Two electrons in a prolate quantum dot

Two electrons in a trap with frequencies 2.5, 2.5 and 1 have the relative Hamiltonian H = p² + ¼[6.25(x² + y²) + z²] + λ/r on ℝ³, in oscillator units, with λ = 9. E₁ ≤ E₂ ≤ … are its triplet levels that are even in z, with angular momentum 1 about that axis.

Bounds, including ρ, are rounded outwards (lower ones down, upper ones up). Gaps come from the printed numbers.

At λ = 0, the levels (i + ½) + 2.5(j + 1), with i even and j = 1, 3, …, begin with 5.5 at (0, 1), 7.5 at (2, 1), 9.5 at (4, 1), 10.5 at (0, 3), 11.5 at (6, 1), 12.5 at (2, 3) and 13.5 at (8, 1). The tangent 9/r ≥ 13.5/2.65 − 4.5r²/2.65³ takes 0.96724 off each squared trap frequency, leaving modes 0.1810 and 2.2984. So E₁ ≥ 9.781 from 5.0943 + 0.5 × 0.1810 + 2 × 2.2984 and E₂ ≥ 10.143 from 5.0943 + 2.5 × 0.1810 + 2 × 2.2984.

Trial functions are rᵏ Y(l, m = 1) exp(−0.4r²), with θ the angle from the z axis and |l| ≤ k ≤ D. H sends rᵏ to [l(l + 1) − k(k + 1)]rᵏ⁻² + λrᵏ⁻¹ + (1.6k + 2.4)rᵏ + (0.9225 − 1.3125 cos²θ)rᵏ⁺², and between l = 1, 3 and 5, cos²θ has diagonal 1/5, 7/15, 19/39 and couplings √(8/175) and √(40/693).

Levels rise with λ, and if Eₙ₊₁ ≥ ρ, a state with mean η < ρ and variance σ² proves Eₙ ≥ η − σ²/(ρ − η). So start from E₇ ≥ 13.5, and raise λ while the Ritz value of E₆ (D = 28) stays under that.
λ | Ritz values just below η | η − σ²/(ρ − η) | from here on
2 | 8.47, 10.30, 11.74, 12.22 | 13.36801 − (1.39×10⁻⁷)/(13.5 − 13.36801) | E₆ ≥ 13.368
4.75 | 8.55, 9.79, 11.38, 13.11 | 13.3292 − (6.1×10⁻⁷)/(13.368 − 13.3292) | E₅ ≥ 13.329
5.25 | 8.81, 10.03, 11.58 | 13.2958 − (1.8×10⁻⁶)/(13.329 − 13.2958) | E₄ ≥ 13.295

At λ = 9, take ρ = 13.295. On the lowest three Ritz vectors, each negative eigenvalue μ of H − ρ against (H − ρ)² gives one of Lehmann's lower bounds ρ + 1/μ, from E₃ down. E₁'s gap is relative to its Coulomb shift 5.00.
D | functions | E₃ | E₂ | E₁ | σ² for E₁ | gap | time
4 | 6 | [11.02, 15.57] | [−18.06, 13.19] | ≤ 11.096 | 1.6 | – | 9 ms
6 | 12 | [11.41, 14.29] | [10.02, 12.33] | ≤ 10.691 | 0.92 | – | 8 ms
8 | 20 | [11.74, 13.60] | [10.46, 11.99] | ≤ 10.546 | 0.36 | – | 10 ms
12 | 42 | [11.86, 13.13] | [10.51, 11.82] | [9.80, 10.50] | 0.019 | 14% | 20 ms
16 | 72 | [12.88, 13.07] | [11.7967, 11.8009] | [10.49740, 10.49756] | 0.00041 | 0.0032% | 40 ms
24 | 156 | [13.065154, 13.065254] | [11.80060073, 11.80060164] | [10.497540527, 10.497540547] | 5.1×10⁻⁸ | 4.0×10⁻⁷% | 0.10 s
Neither 7.5 nor 10.143 could have served as Temple's ρ for E₁. E₁'s trial state has weights 0.3032, 0.4724, 0.1790, 0.0385, 0.0061, 0.0008 in l = 1, 3, 5, 7, 9, 11, and under 0.0001 in each other l.